Ising model on the bcc lattice, with J₁, J₃, W and h

The infinite bcc lattice consists of the integer points (x, y, z) with all three coordinates even or all odd, with metric R² = x² + y² + z². Each site has a spin σ = ±1, and H = Σ J σᵢσⱼ + Σ W σᵢσⱼσₖ − Σ h σᵢ, counting each pair once, with couplings labelled by symmetry class. W acts on every image of the triangle (0,0,0), (2,0,0), (1,1,1) (12 per site).

class | R² | example | pairs per site
1 | 3 | (0,0,0) to (1,1,1) | 4
3 | 8 | (0,0,0) to (2,2,0) | 6

Bound the ground-state energy per site, E₀, for (J₁, J₃, W, h) = (10, 9, −1, 113), (20, 8, 3, 7), (10, 4, 1, 103), (3, 1, 1, 54) and (6, 7, −2, 4).

With spatial averages M = ⟨σ⟩, C = ⟨σᵢσⱼ⟩ and T = ⟨σᵢσⱼσₖ⟩, the energy per site is E = 4J₁C₁ + 6J₃C₃ + 12WT − hM. An inequality that holds in every state of a small cluster can be averaged over all the cluster's symmetry images. That makes it a linear constraint on these moments in any configuration, periodic or not. Below, a, b, c, … are the values on a cluster's sites, in order, and brackets give the classes of their pairs. Each step adds a constraint that the last optimum violates, and minimizes E again. The steps were picked from a wider search, with the final certificate known.

For (10, 9, −1, 113), E = −113M + 40C₁ + 54C₃ − 12T. Term by term, E ≥ −219 at the moments (M, C₁, C₃, T) = (1, −1, −1, 1).
On the pair a (0,0,0), b (2,2,0) [in class 3], L₁ = ⟨(1−a)(1−b)⟩ = 1 − 2M + C₃ ≥ 0. It was −2 at the last optimum; now linear programming gives E ≥ −111 at (1, −1, 1, 1).
On (0,0,0), (1,1,1) [in class 1], L₂ = ⟨(1−a)(1−b)⟩ = 1 − 2M + C₁ ≥ 0. It was −2; now E ≥ −106 at (0, −1, −1, 1).
On the triangle a (0,0,0), b (2,2,0), c (1,1,1) [ac, bc in class 1; ab in 3], ⟨(a+b+c)²⟩ = 3 + 4C₁ + 2C₃ ≥ 1, as the sum is odd, so L₃ = 1 + 2C₁ + C₃ ≥ 0. It was −2; now E ≥ −81 at (1/3, −1/3, −1/3, 1).
On (0,0,0), (2,0,0), (1,1,1), add these lines, whose means follow the arrows:
  −(a + b) → −2M
  ac + bc → 2C₁
  −2abc → −2T
Over 2³ states the least sum is −2, so L₄ = 1 − M + C₁ − T ≥ 0. It was −2/3; now E ≥ −73 at (1/3, −1/3, −1/3, 1/3).
On the tetrahedron a (2,0,0), b (0,2,0), c (1,1,1), d (0,0,2) [ac, bc, cd in 1; ab, ad, bd in 3], ⟨(a+b+c+d−1)²⟩ = 5 − 8M + 6C₁ + 6C₃ ≥ 1, so L₅ = 2 − 4M + 3C₁ + 3C₃ ≥ 0. It was −4/3; now E ≥ −125/2 at (1/2, 0, 0, 1/2).
On the centred tetrahedron a (0,0,0), b (2,2,0), c (1,1,1), d (2,0,2), e (0,2,2) [ac, bc, cd, ce in 1; ab, ad, ae, bd, be, de in 3], ⟨(a+b+c+d+e−2)²⟩ = 9 − 20M + 8C₁ + 12C₃ ≥ 1, so L₆ = 2 − 5M + 2C₁ + 3C₃ ≥ 0. It was −1/2; now E ≥ −281/5 at (3/5, 1/5, 1/5, 3/5).
On a (0,0,0), b (2,0,0), c (0,2,0), d (1,1,1), e (0,0,2), add:
  −a − 2(b + c + d + e) → −9M
  2ad + bd + cd + de → 5C₁
  bc + be + ce → 3C₃
  −(abd + acd + ade) → −3T
Over 2⁵ states the least sum is −4, so L₇ = 4 − 9M + 5C₁ + 3C₃ − 3T ≥ 0. It was −8/5; now E ≥ −249/5 at (3/5, 1/5, 1/5, 1/15).
The certificate is E + 249/5 = (69/5)L₁ + (6/5)L₂ + (47/5)L₆ + 4L₇, in which no term is negative. From above, a search of periodic cells suggests σ = −1 only where 2x + z ≡ 0 mod 5 (5-site cell). Per cell 8 of 20 and 12 of 30 pairs are antiparallel, which matches the optimum, so E₀ = −249/5.
Relative to the ordering energy (a uniformly random configuration’s energy minus this one’s), 249/5, the gap went 340%, 123%, 113%, 63%, 47%, 26%, 13%, 0, and dropping one constraint reopens it to 18% (L₁), 2.4% (L₂), 9.4% (L₆) or 13% (L₇). For general couplings the multipliers are (3h − 24J₁ − 6J₃ − 24W)/5 on L₁, (4J₁ − 24J₃ + 44W + 2h)/5 on L₂, (8J₁ + 12J₃ + 28W − h)/5 on L₆ and −4W on L₇. Varying J₃ alone, the proof holds for 61/12 ≤ J₃ ≤ 37/4. Below 61/12 the structure is beaten by σ = +1 everywhere, with moments (1, 1, 1, 1).

For (20, 8, 3, 7), E = −7M + 80C₁ + 48C₃ + 36T. With L₁ to L₇, E ≥ −329/4 at (−1/4, 0, −1, −1).
On (2,0,0), (0,2,0), (0,0,2) [all pairs in class 3], (a+b+c)² ≥ 1 gives L₈ = 1 + 3C₃ ≥ 0. It was −2; now E ≥ −236/3 at (0, −1/3, −1/3, −1).
On the rhombus a (1,−1,−1), b (0,0,0), c (2,0,0), d (1,1,1), add:
  −(a + d) → −2M
  ab + ac + bd + cd → 4C₁
  2ad → 2C₃
  abc + bcd → 2T
Over 2⁴ states the least sum is −2, so L₉ = 1 − M + 2C₁ + C₃ + T ≥ 0. It was −1; now E ≥ −215/3 at (−1, −1/3, −1/3, −1).
On the sites of L₆, ⟨(a+b+c+d+e)²⟩ = 5 + 8C₁ + 12C₃ ≥ 1, so L₁₀ = 1 + 2C₁ + 3C₃ ≥ 0. It was −2/3; now E ≥ −69 at (−1, −1/2, 0, −1).
On a (0,0,0), b (2,0,0), c (0,2,0), d (−1,1,1), e (1,1,1), f (0,0,2), add:
  2(a + e) + b + c + d + f → 8M
  3(be + ce + ef) + ad + cd + df → 12C₁
  2(bc + bf + cf) → 6C₃
  de − ab → 0, in a further class 2, with R² = 4
  2(ace + aef) + abe + ade + cde + def → 8T
Over 2⁶ states the least sum is −6, so L₁₁ = 3 + 4M + 6C₁ + 3C₃ + 4T ≥ 0. It was −8; now E ≥ −40 at (0, −1/2, 0, 0).
The certificate is E + 40 = (29/8)L₃ + (43/2)L₉ + 4L₁₀ + (29/8)L₁₁. Take σ = −1 only where 3x − z ≡ 0, 2 mod 8 (4-site cell). Per cell 12 of 16 and 12 of 24 pairs are antiparallel, which matches the optimum, so E₀ = −40.
Relative to the ordering energy, 40, the gap went 106%, 97%, 79%, 73%, 0, and dropping one constraint reopens it to 3.0% (L₃), 19% (L₉), 6.7% (L₁₀) or 73% (L₁₁). As C₃ = −(1/2)L₃ + (1/2)L₁₀, any configuration within ε of E₀ has −(4/29)ε ≤ C₃ ≤ (1/8)ε.

For (10, 4, 1, 103), E = −103M + 40C₁ + 24C₃ + 12T. With L₁ to L₁₁, E ≥ −61 at (3/5, 1/5, 1/5, −1).
On the octahedron a (1,1,−1), b (0,0,0), c (2,0,0), d (0,2,0), e (2,2,0), f (1,1,1), add:
  −3(b + c + d + e) → −12M
  −(ab + ac + ad + ae + bf + cf + df + ef) → −8C₁
  4(be + cd) → 8C₃
  2(abc + abd + ace + ade + bcf + bdf + cef + def) + abf + acf + adf + aef → 20T
Over 2⁶ states the least sum is −8, so L₁₂ = 2 − 3M − 2C₁ + 2C₃ + 5T ≥ 0. It was −24/5; now E ≥ −1139/23 at (9/23, −5/23, 3/23, −7/23).
On a (−1,−1,−1), b (1,1,−1), c (0,0,0), d (2,0,0), e (0,2,0), f (1,−1,1), g (−1,1,1), k (1,1,1), l (0,0,2), m (2,2,2), add:
  −4(a + b + d + e + f + g + l + m) − 6(c + k) → −44M
  4ck + 2(ac + bc + cf + cg + dk + ek + kl + km) → 20C₁
  2(ab + af + ag + bf + bg + de + dl + dm + el + em + fg + lm) → 24C₃
  bcd + bce + bdk + bek + cdf + ceg + cfl + cgl + dfk + egk + fkl + gkl → 12T
Over 2¹⁰ states the least sum is −20, so L₁₃ = 5 − 11M + 5C₁ + 6C₃ + 3T ≥ 0. It was −12/23; now E ≥ −99/2 at (1/2, 0, 1/6, −1/6).
The certificate is E + 99/2 = (255/8)L₂ + (19/3)L₆ + (19/8)L₁₂ + (1/24)L₁₃. Take σ = −1 only where 3x − z ≡ 0 mod 8 (4-site cell). Per cell 8 of 16 and 10 of 24 pairs are antiparallel, which matches the optimum, so E₀ = −99/2.
Relative to the ordering energy, 99/2, the gap went 23%, 0.044%, 0, and dropping one constraint reopens it to 44% (L₂), 2.4% (L₆), 12% (L₁₂) or 0.044% (L₁₃). The simpler choice of σ = −1 only where z ≡ 0 mod 3 (3-site cell, C11b order) has moments (1/3, −1/3, 1/9, −1/9), so the certificate's nonzero term is L₁₂ = 4/3, and it lies (19/8)·(4/3) = 19/6 above the lower bound.

For (3, 1, 1, 54), E = −54M + 12C₁ + 6C₃ + 12T. With L₁ to L₁₃, E ≥ −168/5 at (1, 1, 1, 1/5).
On the sites of L₄, add:
  −(a + b) → −2M
  −(ac + bc) → −2C₁
  2abc → 2T
Over 2³ states the least sum is −2, so L₁₄ = 1 − M − C₁ + T ≥ 0. It was −4/5; now E ≥ −30 at (2/3, 1/3, 1/3, 0).
On a (0,0,0), b (2,0,0), c (0,2,0), d (2,2,0), e (1,−1,1), f (−1,1,1), g (1,1,1), k (3,1,1), l (1,3,1), m (0,0,2), o (2,0,2), p (0,2,2), r (2,2,2), add:
  −8(e + f + k + l) − 10(a + b + c + d + m + o + p + r) → −112M
  −(ae + af + be + bk + cf + cl + dk + dl + em + eo + fm + fp + ko + kr + lp + lr) − 2(ag + bg + cg + dg + gm + go + gp + gr) → −32C₁
  4(ao + ap + bm + br + cm + cr + do + dp + ef + ek + fl + kl) → 48C₃
  2(abe + abg + acf + acg + aem + afm + bdg + bdk + beo + bko + cdg + cdl + cfp + clp + dkr + dlr + emo + fmp + gmo + gmp + gor + gpr + kor + lpr) + aeg + afg + beg + bgk + cfg + cgl + dgk + dgl + egm + ego + fgm + fgp + gko + gkr + glp + glr → 64T
Over 2¹³ states the least sum is −64, so L₁₅ = 4 − 7M − 2C₁ + 3C₃ + 4T ≥ 0. It was −1/3; now E ≥ −324/11 at (7/11, 3/11, 5/11, −1/11).
The certificate is E + 324/11 = (210/11)L₂ + (6/11)L₁₂ + (30/11)L₁₄ + (18/11)L₁₅. Take σ = −1 only where x − 4y + z ≡ 0 mod 12 (6-site cell). Per cell 8 of 24 and 10 of 36 pairs are antiparallel, and the moments are (2/3, 1/3, 4/9, 0), so −324/11 ≤ E₀ ≤ −88/3. The gap, (6/11)·(2/9) = 4/33, comes from L₁₂ = 2/9. The search did not close it.
Relative to the ordering energy, 88/3, the gap went 15%, 2.3%, 0.41%, and dropping one constraint widens it to 51% (L₂), 3.5% (L₁₂), 4.5% (L₁₄) or 2.3% (L₁₅). The simpler choice of σ = −1 only where 3x − z ≡ 0 mod 8 (4-site cell) has moments (1/2, 0, 1/6, −1/6), so the certificate's nonzero terms are L₁₄ = 1/3 and L₁₅ = 1/3, and it lies (30/11)·(1/3) + (18/11)·(1/3) = 16/11 above the lower bound.

For (6, 7, −2, 4), E = −4M + 24C₁ + 42C₃ − 24T. With L₁ to L₁₅, E ≥ −38 at (0, 0, −1/3, 1).
On a (1,1,−1), b (0,0,0), c (2,0,0), d (0,2,0), e (1,−1,1), f (−1,1,1), g (1,1,1), k (0,0,2), add:
  2bg → 2C₁
  ae + af + cd + ck + dk + ef → 6C₃
  −(abc + abd + acg + adg + bce + bdf + bek + bfk + ceg + dfg + egk + fgk) → −12T
Over 2⁸ states the least sum is −4, so L₁₆ = 2 + C₁ + 3C₃ − 6T ≥ 0. It was −5; now E ≥ −94/5 at (1/5, −1/5, −1/5, 1/5).
On a cluster of 10 sites, optimized weights (not listed), checked on all 2¹⁰ states, give L₁₇ = 53 + 88C₁ + 123C₃ − 72T ≥ 0. It was −18/5, but (1/5, 0, −1/3, 1/6) still reaches −94/5.
On the regular tetrahedron a (0,0,0), b (2,2,0), c (2,0,2), d (0,2,2) [all pairs in class 3], ⟨(a+b+c+d−1)²⟩ = 5 − 8M + 12C₃ ≥ 1, so L₁₈ = 1 − 2M + 3C₃ ≥ 0. It was −2/5; now E ≥ −18 at (0, 0, −1/3, 1/6).
The certificate is E + 18 = (7/19)L₈ + (16/19)L₁₆ + (5/19)L₁₇ + 2L₁₈. Take σ = −1 only where 2x + z ≡ 0, 1, 2, 5 mod 8 (8-site cell). Per cell 16 of 32 and 32 of 48 pairs are antiparallel, which matches the optimum, so E₀ = −18.
Relative to the ordering energy, 18, the gap went 111%, 4.4%, 4.4%, 0, and dropping one constraint reopens it to 20% (L₁₆), 4.4% (L₁₇) or 4.4% (L₁₈). Dropping just L₈ costs nothing. As C₁ = −(29/76)L₈ − (3/19)L₁₆ + (1/76)L₁₇, any configuration within ε of E₀ has −(29/28)ε ≤ C₁ ≤ (1/20)ε.

The searches whose results were kept took 2 s.